Bose–Bose mixture on the cross-linked ladder at filling 1 + 1

Each site of the infinite cross-linked ladder (two legs, with both diagonals in every square) holds any number of bosons a and b, with n = n_a + n_b. A site has 2 leg bonds, 1 rung bond and 2 diagonal bonds.
H = −Σ_leg K_ij − 2 Σ_rung K_ij − 3 Σ_diagonal K_ij + Σ u_i, with K_ij = a_i†a_j + ¼b_i†b_j + h.c. and u = 30n_a(n_a − 1) + 30n_b(n_b − 1) + 90n_a n_b.
Bound e, the lowest energy per site at mean density ⟨n_a⟩ = 1 and ⟨n_b⟩ = 1.

Bounds and percentage ranges are rounded outwards (lower ends down, upper ends up). Gaps and other percentages come from the printed numbers.

Anderson's bound writes H as a sum of overlapping cluster Hamiltonians h, each at least its lowest level. A chemical potential handles the density: replacing u by v = u − 66n_a − 69.7n_b shifts e by −135.7. Each h conserves N = Σ n, so small N can be diagonalized (levels at or near the minimum are rounded down, to certified floors). For the tail of large N, h is bounded by a sum of one-site floors, since K_ij ≤ κ_i + κ_j with κ = n_a + ¼n_b, and minimizing over the composition gives u ≥ 30n² − 30n. Of the coefficients of n_a and n_b, the lower is used for n.
A leg bond has h = −K₁₂ + 0.1(v₁ + v₂). On |ab, ab⟩, |a², b²⟩, |ab², a⟩, |a²b, b⟩, |a²b², 0⟩ (symmetrized) it is [−9.14, 0, −1/2, −2, 0; 0, −15.14, −√2, −¼√2, 0; −1/2, −√2, −3.14, 0, −√2; −2, −¼√2, 0, −3.14, −¼√2; 0, 0, −√2, −¼√2, 20.86]. For N = 0…4 the lowest levels, with their (N_a, N_b), are 0, −7.6 (1, 0), −13.981 (0, 2), −16.0112 (3, 0), −16.01 (4, 0). For whole n the floor is 3n² − 10.6n ≥ 5n − 19.8 on each end, so h ≥ 5N − 39.6, which is at least −14.6 from N = 5 on.
A rung bond has 2 times the h of a leg bond.
A diagonal bond has 3 times the h of a leg bond.
So e ≥ 135.7 − 16.0112 + 1/2 × (−32.0224) − 48.0336 ≥ 55.644.

Trial states bound e from above. The best Gutzwiller product of one-site states that was found without phase separation has n = 2. On-site energy 60 and hopping 0 give, allowing 0.001 for rounding errors, e ≤ 60.001. Products of clusters of 2 sites, holding 1/2 of the diagonal bonds, give 59.534. Matrix-product states of bond dimension 2, 4 and 8 give 59.653, 59.278 and 58.399. Separating the species, each at density 2, in a matrix-product state, gives 1/2 × 56.476 + 1/2 × 59.840, or e ≤ 58.158.

In the table, a cluster's bonds first have equal weights within a class, each with its share of its ends. Then each u, n_a, n_b and bond gets its own weight. The chemical potential is optimized for every entry. Sectors up to the listed N (lower for a row's smaller clusters) are certified one by one, on symmetric states, which hold the lowest level by Perron–Frobenius. A 4-clique is four mutually bonded sites, and also counts as two triangles on one bond. Gaps from the reweighted bounds to 58.158 are relative to T = 4.52, the size of the hopping energy in the phase-separated state.
clusters | sites | N ≤ | states in the largest sector | e ≥ (equal) | e ≥ (reweighted) | gap | seconds
bonds | 2, 2, 2 | 18 | 50 | 55.668 | 55.668 | 55% | 3
pairs of adjacent bonds of one class + rung bonds | 3, 3, 2 | 9 | 162 | 56.289 | 56.572 | 35% | 2
triangles | 3 | 11 | 588 | 56.702 | 56.805 | 30% | 4
4-cliques | 4 | 12 | 1776 | 57.168 | 57.168 | 22% | 2
two triangles on one bond | 4, 4, 4 | 12 | 3656 | 57.153 | 57.298 | 19% | 22

Once averaged over the lattice's symmetries, a state has the same ⟨n⟩, ⟨u⟩ and ⟨K⟩ throughout each class, and reweighting exploits that. The optimum of the equally weighted two triangles on one bond has these uncertified averages (leaving out a cluster whose bonds' best weights are nearly 0, where any missing share lies):
part | averages | its best share of the class's u or K
α: 4 sites of degree 3 | ⟨n⟩ = 2.00, ⟨u⟩ = 62.93 | 0.23
2 rung bonds α–α | ⟨K⟩ = 1.04 | 0.23
2 diagonal bonds α–α | ⟨K⟩ = 1.23 | 0.15
2 leg bonds α–α | ⟨K⟩ = 1.01 | 0.45
β: 1 site of degree 3 | ⟨n⟩ = 2.00, ⟨u⟩ = 60.36 | 0.44
γ: 1 site of degree 3 | ⟨n⟩ = 2.00, ⟨u⟩ = 60.20 | 0.10
δ: 2 sites of degree 2 | ⟨n⟩ = 2.00, ⟨u⟩ = 60.27 | 0.22
1 rung bond β–γ | ⟨K⟩ = 0.09 | 0.76
2 diagonal bonds β–δ | ⟨K⟩ = 0.14 | 0.84
2 leg bonds γ–δ | ⟨K⟩ = 0.08 | 0.54
After reweighting, ⟨u⟩ = 62.97 on sites, ⟨K⟩ = 1.06 on rung bonds, ⟨K⟩ = 1.16 on diagonal bonds and ⟨K⟩ = 1.15 on leg bonds. Leaving the weights of n, of u or of the bonds unoptimized gives 57.199, 57.191 or 57.208. With all weights free, also making equivalent sites agree on every P(n) up to n = 5 gives 57.299. Thus 57.299 ≤ e ≤ 58.158, and the Gutzwiller bound is too high by 40% to 60% of T.

With the hopping scaled by s, using reweighted triangles:
s | e ≥ | Gutzwiller e ≤
1/4 | 59.814 | 60.001
1/2 | 59.218 (limited by the tail) | 60.001
3/4 | 58.196 | 60.001
5/4 | 55.132 | 59.958
3/2 | 53.254 | 59.618
2 | 49.081 | 58.300
As e is concave in s, the true hopping energy at s = 1 is at least (49.081 − 58.158)/1 = −9.077 and at most (58.158 − 59.814)/0.75 = −2.208.